80 bosons on Haldane's sphere at 2l = 14 with gate-screened repulsion

N = 80 bosons share the 15 orbitals of one Landau level on a sphere, a finite shell with l = 7. That is the value 2l = (1/5) N − 2 of the Read–Rezayi ν = 5 state. With n_m the number of pairs of angular momentum 2l − m (m even), and Haldane's pseudopotentials V_m as coefficients,
H = 0.5545 n₀ + 0.0798 n₂ + 0.0375 n₄ + 0.0243 n₆ + 0.0185 n₈ + 0.0155 n₁₀ + 0.014 n₁₂ + 0.0135 n₁₄.
These are the rounded values for 1/r − 1/√(r² + 4) (in units of e²/εℓ) in the n = 0 Landau level, with r the chord in magnetic lengths ℓ and radius √7. There is no neutralizing background. Bound the ground-state energy E.

Bounds are rounded outwards (lower ones down, upper ones up), and the certificate's constant down. Gaps come from the printed numbers, and the shares of the excess are rounded to sum to 100%.

The 8 numbers n_m ≥ 0 sum to 3160. Spread evenly over the pair states they give 519.81, the mean energy of all 1.7×10¹⁶ states. The occupations 10 0 0 0 30 0 0 0 0 0 30 0 0 0 10 of the L_z orbitals give E ≤ 380.47. An unrestricted condensate (0.1 s) gives E ≤ 385.37. Gaps to the best upper bound are given as shares of the 139.34 gained below that mean.

Minimizing ⟨H⟩ over mean n_m, under conditions that every state obeys, bounds E from below. The rank-k density multipole has the square G_k = 80 + 2 Σ R_k(m) n_m ≥ 0, where the 6j symbol in R_k(m) = 15(−1)^m{7 7 14−m; 7 7 k} makes it a polynomial in x = (14 − m)(15 − m)/112 − 1: R₁ = x, R₂ = (336 x² + 3 x − 112)/221.
With G₁ alone, the minimum 120.19 has n₂ = 40 and n₄ = 3120, where R₁ ≈ 0.393, −0.018 and G₁ = 0. Dually, with rounded multipliers, every V_m ≥ 0.0393 + 0.1030 R₁, and Σ R_k n_m ≥ −40, so E ≥ 3160·0.0393 − 40·0.1030 ≥ 120.06.
With G₁ and G₂ alone, the minimum 177.73 has n₂ ≈ 1823.38, n₄ ≈ 590.84 and n₁₄ = 6712/9, where R₂ ≈ −0.267, −0.507, 1.000 and G₁ = G₂ = 0. Dually, again with rounded multipliers, every V_m ≥ 0.0577 + 0.0813 R₁ + 0.0371 R₂, so E ≥ 3160·0.0577 − 40·0.1184 ≥ 177.59.
With G₁, …, G₃ alone, the minimum 320.48 has n₀ ≈ 325.92, n₂ ≈ 1426.00, n₈ ≈ 1380.86 and n₁₀ ≈ 27.22, where R₃ ≈ 0.446, −0.461, 0.345, −0.137 and G₁ = G₂ = G₃ = 0.
With G₁, …, G₄ alone, the minimum 354.49 has n₀ ≈ 414.49, n₂ ≈ 1137.75, n₆ ≈ 921.05, n₈ ≈ 442.68 and n₁₄ ≈ 244.04, where R₄ ≈ 0.258, −0.180, 0.004, −0.431, 1.000 and G₁ = G₂ = G₃ = G₄ = 0.
Each row gives the bound, and the multipole that its minimum violates most, both from unrounded n_m.
conditions | E ≥ | gap | worst multipole | time
G_k, k ≤ 1 | 120.19 | 187% | G₂ = −3102 | <1 ms
G_k, k ≤ 2 | 177.73 | 146% | G₃ = −3089 | <1 ms
G_k, k ≤ 3 | 320.48 | 43% | G₄ = −1464 | <1 ms
G_k, k ≤ 4 | 354.49 | 19% | G₉ = −447 | <1 ms
G_k, k ≤ 5 | 356.53 | 17% | G₉ = −215 | <1 ms
G_k, k ≤ 6 | 356.53 | 17% | G₉ = −215 | 1 ms
G_k, k ≤ 8 | 356.58 | 17% | G₉ = −316 | 1 ms
G_k, k ≤ 10 | 356.81 | 17% | all ≥ 0 | 2 ms
Onsager's choice, subtracting the potential's own multipole expansion, gives 338.29 (gap 30%).

A rounded certificate for the full linear program subtracts
0.1157 G₁ + 0.1085 G₂ + 0.0727 G₃ + 0.0346 G₄ + 0.0095 G₅ + 0.0014 G₈ + 0.0008 G₉
from H, leaving the constant −27.456000 and pair energies ≥ 0.121540. So E ≥ 3160·0.121540 − 27.456000 ≥ 356.61. The best trial state's excess of 23.86 over that sits, by unrounded values, in G₂ (29%), G₁ (26%), G₃ (18%), G₄ (15%), G₅ (7%) and G₈ (4%), with the other 1% in smaller terms. The unrounded certificate, which isn't printed, proves the stronger 356.81.

In all, 356.81 ≤ E ≤ 380.47, with the lower bound from the unrounded certificate.

The mean n_m at each optimum, and the structure factor from all the unrounded n_m (uncertified):
m | x | spread evenly | linear program | best trial
0 | 0.88 | 763.67 | 421.22 | 474.19
2 | 0.39 | 658.33 | 1101.26 | 971.31
4 | −0.02 | 553.00 | 48.40 | 330.65
6 | −0.36 | 447.67 | 1008.75 | 560.79
8 | −0.63 | 342.33 | 137.71 | 543.10
10 | −0.82 | 237.00 | 200.86 | 61.25
12 | −0.95 | 131.67 | 238.67 | 85.38
14 | −1.00 | 26.33 | 3.13 | 133.33
G_k/80 for k = 1, …, 12, linear program: 0, 0, 0, 0, 0, 15.52, 18.19, 0, 0, 5.27, 12.03, 5.37.
Best trial: 0.66, 0.79, 0.74, 1.28, 2.13, 16.44, 4.48, 9.60, 3.01, 5.15, 4.01, 12.16.

Adding ⟨H⟩ ≤ 380.47 and extremizing each quantity proves that every ground state has 421.21 ≤ ⟨n₀⟩ ≤ 488.65, 705.30 ≤ ⟨n₂⟩ ≤ 1150.67, ⟨G₆⟩ ≤ 1727.75 and G₁ ≤ 204.5. As L(L + 1) = 56 G₁, its angular momentum is L ≤ 106, out of a possible 560.